A strict-correlation bound on the ground state of three electrons hopping on 10 sites of a triangular lattice

A finite lattice model has three spin-polarized electrons, at most one per site. Along two unit vectors at 60°, the sites are A (2,0), B (3,0), C (1,1), D (2,1), E (3,1), F (0,2), G (1,2), H (2,2), J (1,3), K (2,3):

    A B
   C D E
  F G H
     J K

The Coulomb pair energy 100/r is rounded to w = 100, 58, 50, 38, 33 at squared distances r² = 1, 3, 4, 7, 9. With n_i counting the particles on site i, the Hamiltonian is Ĥ = T + W, where W is the total repulsion and T hops with amplitude −t = −15 along the bonds AB, AC, AD, BD, BE, CD, CF, CG, DE, DG, DH, EH, FG, GH, GJ, HJ, HK, JK. E₀ is its lowest eigenvalue.

Bounds are rounded outwards (lower ones down, upper ones up). Gaps come from the printed numbers.

The pair energies are
    B   C   D   E   F   G   H   J   K
A 100 100 100  58  50  58  50  38  33
B      58 100 100  38  50  58  38  38
C         100  50 100 100  58  50  38
D             100  58 100 100  58  50
E                  38  58 100  50  58
F                     100  50  58  38
G                         100 100  58
H                             100 100
J                                 100

Upper bounds. Without hopping, the best configuration (list of occupied sites) is BFK, with repulsion 38 + 38 + 38 = 114, so E₀ ≤ 114. A trial vector from diagonalizing 120 states gives E₀ ≤ 51.09, with ⟨n⟩ = A 0.21, B 0.50, C 0.23, D 0.14, E 0.17, F 0.63, G 0.14, H 0.14, J 0.25, K 0.60 (rounding makes them total 3.01). Gaps are relative to the 62.91 that hopping gains.

Lower bounds. For any potential u, Ĥ = (T + Σ u_i n_i) + (W − Σ u_i n_i). The first part describes free fermions, and is at least the sum of its lowest filled levels, which are rounded down here. The second is classical, and is at least its minimum over the 120 configurations.
1. Take u = 0. The filled levels sum to −60.18 − 30.76 − 24.28 = −115.22. The classical minimum is 114, at BFK. So E₀ ≥ −1.22 (gap 83%).
2. Take the mean field of the trial occupations, Σ_{j≠i} w_ij ⟨n_j⟩, rounded and shifted: u = (50, 14, 70, 97, 58, 2, 98, 91, 57, 0). The filled levels sum to −9.81 − 5.19 − 0.28 = −15.28. The classical minimum is 150 − 185 = −35, at CEJ. So E₀ ≥ −50.28 (gap 161%).
3. Maximize over u, which is Kohn–Sham theory with the strictly correlated functional, and round: u = (21, 17, 25, 49, 21, 8, 39, 32, 15, 0). The filled levels sum to −32.13 − 14.99 − 5.51 = −52.63. The classical minimum is 146 − 57 = 89, at AEJ (tied with AFH, AGK, BCJ, BFH, BFK, CEJ and DFK). So E₀ ≥ 36.37 (gap 23%).

Before u is rounded, mixtures of the free ground states and of the classical minima share one density, A 0.21, B 0.37, C 0.28, D 0.18, E 0.24, F 0.52, G 0.19, H 0.21, J 0.28, K 0.51 (uncertified; rounding makes them total 2.99). The determinant of the filled levels is itself a trial state, with energy at most 57.6. The gap of 14.72 has two sources: the trial vector lies 4.35 above step 3's sum of levels and 10.37 above its classical minimum. Eight of the vector's likeliest configurations are
configuration | repulsion W | Σu | W − Σu above its minimum | probability
BFK | 38 + 38 + 38 = 114 | 25 | 0 | 0.167
AFK | 50 + 33 + 38 = 121 | 29 | 3 | 0.081
BFJ | 38 + 38 + 58 = 134 | 40 | 5 | 0.071
BCK | 58 + 38 + 38 = 134 | 42 | 3 | 0.070
DFK | 58 + 50 + 38 = 146 | 57 | 0 | 0.060
EFK | 38 + 58 + 38 = 134 | 29 | 16 | 0.050
BFH | 38 + 58 + 50 = 146 | 57 | 0 | 0.048
BGK | 50 + 38 + 58 = 146 | 56 | 1 | 0.045

Changing the hopping, with u optimized anew and each gap relative to that hopping's gain:
t | E₀ ≥, with u = 0 | E₀ ≥, best u | E₀ ≤ | gap
2 | 98.6 | 111.85 | 112.39 | 34%
5 | 75.5 | 100.72 | 104.42 | 39%
15 | −1.3 | 36.37 | 51.09 | 23%
20 | −39.7 | 0.21 | 17.92 | 18%
50 | −270.1 | −222.88 | −200.61 | 7.1%
200 | −1422.1 | −1368.92 | −1345.19 | 1.6%